Torsional levels of 1,1-difluoropropane

Let φ be the H–C–C–C dihedral angle of 1,1-difluoropropane (SMILES CCC(F)F). In cm⁻¹, on 2π-periodic functions,

H = −(d/dφ)F(d/dφ) + V, F = 1.11 + 0.02 cos φ − 0.05 cos 2φ,
V = 722 − 91 cos φ − 85 cos 2φ + 711 cos 3φ + 6 cos 4φ.

V was fitted to MP2/def2-TZVP energies along a relaxed scan (rms error 5 cm⁻¹), and F to the inverse reduced moment of inertia; the rounded numbers define H. Let E₀ < E₁ < … be the levels whose states are even in φ. Bound the ground level E₀ and the spacings above it, and find what they prove about the shape of 1,1-difluoropropane. All claims are about this model, not about experiment.

Bounds, including derived ones, the tabulated min U and any figure marked "at least" or "at most", are rounded outwards (lower ones down, upper ones up). Percentages come from the printed numbers.

Between 0° and 180°, V peaks at 0° (1263.0) and 119° (1518.6). The well at 58° has V = 0.187 and V″ = 6317.57, so its harmonic quantum is √(2·1.14222·6317.57) = 120.134 and its harmonic ground level 60.254. The well at 180° has V = 23.000 and V″ = 6552.00, so its harmonic quantum is √(2·1.04000·6552.00) = 116.740 and its harmonic ground level 81.370.

For any S(φ), Barta's inequality with exp S gives E₀ ≥ min U, where U = V − (FS′)′ − FS′². A cosine series S makes U a polynomial in cos φ, whose minimum is checked by Sturm's theorem.

S = 5 cos φ − 2.4 cos 2φ gives U ≈ 695.3 − 59.1 cos φ − 80.8 cos 2φ + 683.5 cos 3φ + 18.7 cos 4φ + 0.7 cos 5φ − 0.3 cos 6φ, with the minima 7.9 at 58° and 7.8 at 180°.

S = −0.74 cos φ + 1.586 cos 2φ − 6.08 cos 3φ gives a U with the minima 58.11 at 53°, 58.13 at 64° and 58.63 at 166°.

S = 2.725 cos φ − 0.839 cos 2φ − 5.044 cos 3φ − 0.339 cos 4φ gives a U with the minima 58.24 at 52°, 58.25 at 64° and 58.25 at 180°.

cosines in S | best min U found | distance to the upper bound 59.554660, relative to the zero-point energy 59.4 | time
1 | 0.1 | 100% | 60 ms
2 | 7.8 | 87% | 80 ms
3 | 58.1 | 2.4% | 100 ms
4 | 58.2 | 2.3% | 200 ms
6 | 59.482 | 0.12% | 300 ms
8 | 59.539 | 0.026% | 500 ms
12 | 59.55417 | 0.00082% | 1.5 s

Excited levels need another argument. Keep cos mφ for m ≤ M. Within the omitted waves H ≥ 1.04m², and only the first 4 of them couple back, so a finite matrix bounds every level from below. That floor passes E₁ only from m ≈ √(80.88/1.04) = 8.8. The upper ends are Ritz values, and the results after this table use M = 42. Rows that would repeat the one above are left out.

M | E₀ | E₁ | time
6 | [−155, 115] | [−127, 168] | 5 ms
12 | [−35, 66] | [−5, 89] | 10 ms
18 | [58.4, 59.9] | [79.3, 81.2] | 10 ms
24 | [59.5501, 59.5579] | [80.869, 80.881] | 20 ms
30 | [59.554651, 59.554671] | [80.876155, 80.876195] | 30 ms
36 | [59.554659, 59.554660] | [80.876173, 80.876174] | 30 ms

In this table Barta's bound with 4 cosines is passed at M = 18. The lowest harmonic level, 60.254, is too high by at least 0.69.

With E₁ in [80.876173, 80.876174], the spacing E₁ − E₀ is 21.321 to 21.322. The same truncation works in the other sector, where the bounds are subtracted before rounding. Among sin mφ, the lowest level is at most 3×10⁻⁹ above E₀. E₀ is about 1203.4 below the lowest peak, at 0°.

Which levels belong to the well at 180°? A Ritz vector's residual, over the certified distance to the neighbouring levels, bounds the error in any probability (Davis–Kahan), here by 2×10⁻⁵. The weights from 119° to 180°, with its symmetric images, are:

level | energy | weight
E₀ | [59.554659, 59.554660] | ≤ 0.001
E₁ | [80.876173, 80.876174] | ≥ 0.999

So E₁ is the first of these levels to lie mostly in that range, and it is below the well's rim, 1518.6. That conformer of 1,1-difluoropropane is 21.321 to 21.322 cm⁻¹ above the ground level. Against the well at 58°, the minima alone would say 22.81, and the harmonic levels 21.12.

Gaps and ratios use the printed bounds unless stated. Intermediate decimals and uncertified values are each rounded from full precision.